54 bosons on Haldane's sphere at 2l = 16 with Coulomb repulsion

N = 54 bosons share the 17 orbitals of one Landau level on a sphere, a finite shell with l = 8. That is the value 2l = (1/3) N − 2 of the Read–Rezayi ν = 3 state. With n_m the number of pairs of angular momentum 2l − m (m even), and Haldane's pseudopotentials V_m as coefficients,
H = 0.9374 n₀ + 0.3626 n₂ + 0.2733 n₄ + 0.2336 n₆ + 0.2112 n₈ + 0.1975 n₁₀ + 0.189 n₁₂ + 0.1841 n₁₄ + 0.1821 n₁₆.
These are the rounded values for 1/r (in units of e²/εℓ) in the n = 0 Landau level, with r the chord in magnetic lengths ℓ and radius √8. There is no neutralizing background. Bound the ground-state energy E.

Bounds are rounded outwards (lower ones down, upper ones up), and the certificate's constant down. Gaps come from the printed numbers.

The 9 numbers n_m ≥ 0 sum to 1431. Spread evenly over the pair states they give 581.28, the mean energy of all 2.5×10¹⁵ states. The occupations 7 0 0 0 0 22 0 0 0 0 0 0 19 0 0 0 6 of the L_z orbitals give E ≤ 507.86. An unrestricted condensate (0.1 s) gives E ≤ 512.51. Gaps to the best upper bound are given as shares of the 73.42 gained below that mean.

Minimizing ⟨H⟩ over mean n_m, under conditions that every state obeys, bounds E from below. The rank-k density multipole has the square G_k = 54 + 2 Σ R_k(m) n_m ≥ 0, where the 6j symbol in R_k(m) = 17(−1)^m{8 8 16−m; 8 8 k} makes it a polynomial in x = (16 − m)(17 − m)/144 − 1: R₁ = x, R₂ = (144 x² + x − 48)/95.
With G₁ alone, the minimum 372.91 has n₄ ≈ 973.17 and n₆ ≈ 457.83, where R₁ ≈ 0.083, −0.236 and G₁ = 0. Dually, with rounded multipliers, every V_m ≥ 0.2629 + 0.1243 R₁, and Σ R_k n_m ≥ −27, so E ≥ 1431·0.2629 − 27·0.1243 ≥ 372.85.
With G₁ and G₂ alone, the minimum 412.07 has n₂ ≈ 576.69, n₄ ≈ 519.69 and n₁₆ ≈ 334.62, where R₂ ≈ −0.182, −0.494, 1.000 and G₁ = G₂ = 0. Dually, again with rounded multipliers, every V_m ≥ 0.2926 + 0.1802 R₁ + 0.0696 R₂, so E ≥ 1431·0.2926 − 27·0.2498 ≥ 411.96.
With G₁, …, G₃ alone, the minimum 463.81 has n₀ ≈ 92.52, n₂ ≈ 651.41, n₈ ≈ 378.56 and n₁₀ ≈ 308.50, where R₃ ≈ 0.491, −0.461, 0.447, 0.189 and G₁ = G₂ = G₃ = 0.
With G₁, …, G₄ alone, the minimum 485.42 has n₀ ≈ 144.43, n₂ ≈ 502.68, n₆ ≈ 262.61, n₈ ≈ 395.02 and n₁₆ ≈ 126.26, where R₄ ≈ 0.304, −0.285, 0.212, −0.277, 1.000 and G₁ = G₂ = G₃ = G₄ = 0.
Each row gives the bound, and the multipole that its minimum violates most, both from unrounded n_m.
conditions | E ≥ | gap | worst multipole | time
G_k, k ≤ 1 | 372.91 | 184% | G₂ = −1295 | <1 ms
G_k, k ≤ 2 | 412.07 | 130% | G₃ = −1297 | <1 ms
G_k, k ≤ 3 | 463.81 | 60% | G₄ = −732 | <1 ms
G_k, k ≤ 4 | 485.42 | 31% | G₅ = −346 | <1 ms
G_k, k ≤ 5 | 488.58 | 26% | all ≥ 0 | <1 ms
Onsager's choice, subtracting the potential's own multipole expansion, gives 480.27 (gap 38%).

A rounded certificate for the full linear program subtracts
0.163 G₁ + 0.1296 G₂ + 0.0834 G₃ + 0.0383 G₄ + 0.0093 G₅
from H, leaving the constant −22.874400 and pair energies ≥ 0.357243. So E ≥ 1431·0.357243 − 22.874400 ≥ 488.34. The best trial state's excess of 19.52 over that sits, by unrounded values, in G₁ (30%), G₂ (28%), G₃ (17%), G₄ (11%), n₄ (9%) and G₅ (4%), with the other 1% in smaller terms. The unrounded certificate, which isn't printed, proves the stronger 488.58.

In all, 488.58 ≤ E ≤ 507.86, with the lower bound from the unrounded certificate.

The mean n_m at each optimum, and the structure factor from all the unrounded n_m (uncertified):
m | x | spread evenly | linear program | best trial
0 | 0.89 | 308.65 | 152.68 | 188.15
2 | 0.46 | 271.24 | 469.40 | 388.77
4 | 0.08 | 233.82 | 0 | 161.54
6 | −0.24 | 196.41 | 448.97 | 233.92
8 | −0.50 | 159.00 | 105.82 | 208.00
10 | −0.71 | 121.59 | 0 | 94.49
12 | −0.86 | 84.18 | 252.92 | 81.02
14 | −0.96 | 46.76 | 1.20 | 70.18
16 | −1.00 | 9.35 | 0 | 4.94
G_k/54 for k = 1, …, 12, linear program: 0, 0, 0, 0, 0, 3.39, 16.60, 3.55, 0.24, 2.32, 0.86, 9.99.
Best trial: 0.66, 0.79, 0.74, 1.00, 1.65, 6.40, 6.77, 4.26, 4.58, 2.78, 3.52, 3.76.

Adding ⟨H⟩ ≤ 507.86 and extremizing each quantity proves that every ground state has 152.68 ≤ ⟨n₀⟩ ≤ 204.05, 207.98 ≤ ⟨n₂⟩ ≤ 494.16, ⟨G₇⟩ ≤ 909.05 and G₁ ≤ 118.3. As L(L + 1) = 72 G₁, its angular momentum is L ≤ 91, out of a possible 432.